Building a superpotential for the Cornell potential for strangeonium, one function at a time

In the continuum in three dimensions, H = −2∇² + V(r), in GeV and GeV⁻¹, for two quarks of mass 0.5, with V(r) = −0.4/r + 0.2r. Bound the lowest level E with ℓ = 2 and with ℓ = 4 by factorizing H. Errors are relative to the kinetic energy.

Bounds are rounded outwards (lower ones down, upper ones up). Errors come from the printed numbers, unless stated otherwise; those marked "under" are worst cases, rounded up.

For ℓ = 2 and any φ(r), let A = d/dr − 3/r + φ. On reduced radial functions H = 2A†A + L, where L = V + 2(φ′ + 6φ/r − φ²), so E ≥ inf L (Barta), as A†A ≥ 0. If the solution of Au = 0 has a finite norm and energy, it gives the upper bound ⟨L⟩. Maximizing inf L is a convex problem. Of 32 candidate terms, each step adds the one that does best and can be rounded and proved in interval arithmetic, with near ties going to the shorter formula. A few of the others, picked by rank, are compared with it, using unrounded and uncertified optima. The tables give each step's bounds, L at a few radii, and the time to round and prove the lower bound. Errors are measured from the middle of the node count's interval.

1. Alone, √(2 + r) leaves an error of 10%. Using a constant instead would make it 2.1 times as large, and using 1/(20 + r) instead would make it 2.8 times as large. With φ = 0.2√(2 + r), L = −0.4/r − 0.16 + 0.12r + 2.4√(2 + r)/r + 0.2/√(2 + r) ≥ 1.694, tightest at r ≈ 5.7. Here u = r³ exp(−2(2 + r)^(3/2)/15).
2. Adding 1/(20 + r) removes 99% of the error. That gain would be 99.8% as large with e^(−0.1r), 87% with r e^(−0.5r) and under 1% with 1/r. With φ = 0.3045√(2 + r) − 7.84/(20 + r), L = −0.4/r − 0.370881 + 0.0145595r + 3.654√(2 + r)/r + 0.3045/√(2 + r) + 9.54912√(2 + r)/(20 + r) − 94.08/(r(20 + r)) − 107.2512/(20 + r)² ≥ 1.75685, tightest at r ≈ 5.2 and 18. Here u = r³ (20 + r)^(7.84) exp(−0.203(2 + r)^(3/2)).
3. Adding r/(4 + r²) removes 92% of the error. That gain would be 95% as large with r e^(−0.01r²), 77% with 1/(10 + r) and under 1% with 1/r. With φ = 0.303√(2 + r) − 7.53/(20 + r) − 0.05155r/(4 + r²), φ′ = 0.1515/√(2 + r) + 7.53/(20 + r)² + 0.05155(2 + r)(r − 2)/(4 + r²)² and L ≥ 1.757667, tightest at r ≈ 3.9 and 8.3.
4. Adding r/√(25 + r²) removes 92% of the error. That gain would be 95% as large with 1/(5 + r). With φ = 0.30177√(2 + r) − 7.868/(20 + r) − 0.005716r/(4 + r²) + 0.012426r/√(25 + r²), φ′ = 0.150885/√(2 + r) + 7.868/(20 + r)² + 0.005716(2 + r)(r − 2)/(4 + r²)² + 0.31065/(25 + r²)^(3/2) and L ≥ 1.7577287, tightest at r ≈ 2.7, 5.4 and 8.8.

A validated node count gives 1.757734111 < E < 1.757734113, with a kinetic energy near 0.635.
step | lower | error | upper | error | L(2) | L(4.2) | L(5.9) | L(7.8) | L(10) | time
1 | 1.694 | 10% | 1.7648 | 1.1% | 2.380 | 1.752 | 1.695 | 1.752 | 1.889 | 10 ms
2 | 1.75685 | 0.14% | 1.7577355 | 0.00022% | 1.7728 | 1.75737 | 1.75701 | 1.75785 | 1.75827 | 40 ms
3 | 1.757667 | 0.011% | 1.75773423 | 0.000019% | 1.76181 | 1.757672 | 1.757681 | 1.757669 | 1.757705 | 90 ms
4 | 1.7577287 | 0.00085% | 1.7577341125 | under 3×10⁻⁷% | 1.7578218 | 1.7577348 | 1.7577296 | 1.7577314 | 1.7577439 | 0.2 s

Refitting without one term multiplies the final unrounded error by 7900 (√(2 + r)), 370 (1/(20 + r)), 42 (r/(4 + r²)) and 12 (r/√(25 + r²)). At step 4 the dual optimum (uncertified), the lowest-energy distribution that these terms can't rule out, puts probabilities 0.083, 0.671 and 0.246 at r ≈ 2.72, 5.36 and 8.78. Its ⟨r⟩ ≈ 5.98 and ⟨V⟩ ≈ 1.12 compare with the true 5.98 and 1.12.

For ℓ = 4, L = V + 2(φ′ + 10φ/r − φ²).

1. Alone, √(2 + r) leaves an error of 6.2%. Using a constant instead would make it 2.3 times as large, and using 1/(20 + r) instead would make it 3.2 times as large. With φ = 0.2√(2 + r), L = −0.4/r − 0.16 + 0.12r + 4√(2 + r)/r + 0.2/√(2 + r) ≥ 2.393, tightest at r ≈ 7.8. Here u = r⁵ exp(−2(2 + r)^(3/2)/15).
2. Adding e^(−0.05r) removes 99% of the error. That gain would be 99% as large with r/√(400 + r²). With φ = 0.2806√(2 + r) − 0.3768e^(−0.05r), L = −0.4/r − 0.31494544 + 0.04252728r + 5.612√(2 + r)/r + 0.42292032√(2 + r)e^(−0.05r) − 7.536e^(−0.05r)/r + 0.03768e^(−0.05r) − 0.28395648e^(−0.1r) + 0.2806/√(2 + r) ≥ 2.44504, tightest at r ≈ 8.1. Here u = r⁵ exp(−1403(2 + r)^(3/2)/7500 − 7.536e^(−0.05r)).
3. Adding r/(4 + r²) removes 95% of the error. That gain would be 99% as large with r e^(−0.5r). With φ = 0.2806√(2 + r) − 0.37146e^(−0.05r) − 0.03382r/(4 + r²), φ′ = 0.1403/√(2 + r) + 0.018573e^(−0.05r) + 0.03382(2 + r)(r − 2)/(4 + r²)² and L ≥ 2.445572, tightest at r ≈ 6.7 and 10.

A validated node count gives 2.445600025 < E < 2.445600026, with a kinetic energy near 0.849.
step | lower | error | upper | error | L(4) | L(6.3) | L(8.1) | L(10) | time
1 | 2.393 | 6.2% | 2.4515 | 0.69% | 2.751 | 2.431 | 2.395 | 2.443 | 9 ms
2 | 2.44504 | 0.066% | 2.4456011 | 0.00013% | 2.45253 | 2.44572 | 2.44505 | 2.44529 | 40 ms
3 | 2.445572 | 0.0033% | 2.445600037 | 1.4×10⁻⁶% | 2.445772 | 2.445577 | 2.445587 | 2.445574 | 70 ms

At step 3 the dual optimum (uncertified), the lowest-energy distribution that these terms can't rule out, puts probabilities 0.0076, 0.5561 and 0.4363 at r ≈ 2.58, 6.67 and 10.3. Its ⟨r⟩ ≈ 8.22 and ⟨V⟩ ≈ 1.59 compare with the true 8.24 and 1.60.

These factorizations alone put the excitation energy between 0.687837 and 0.687872.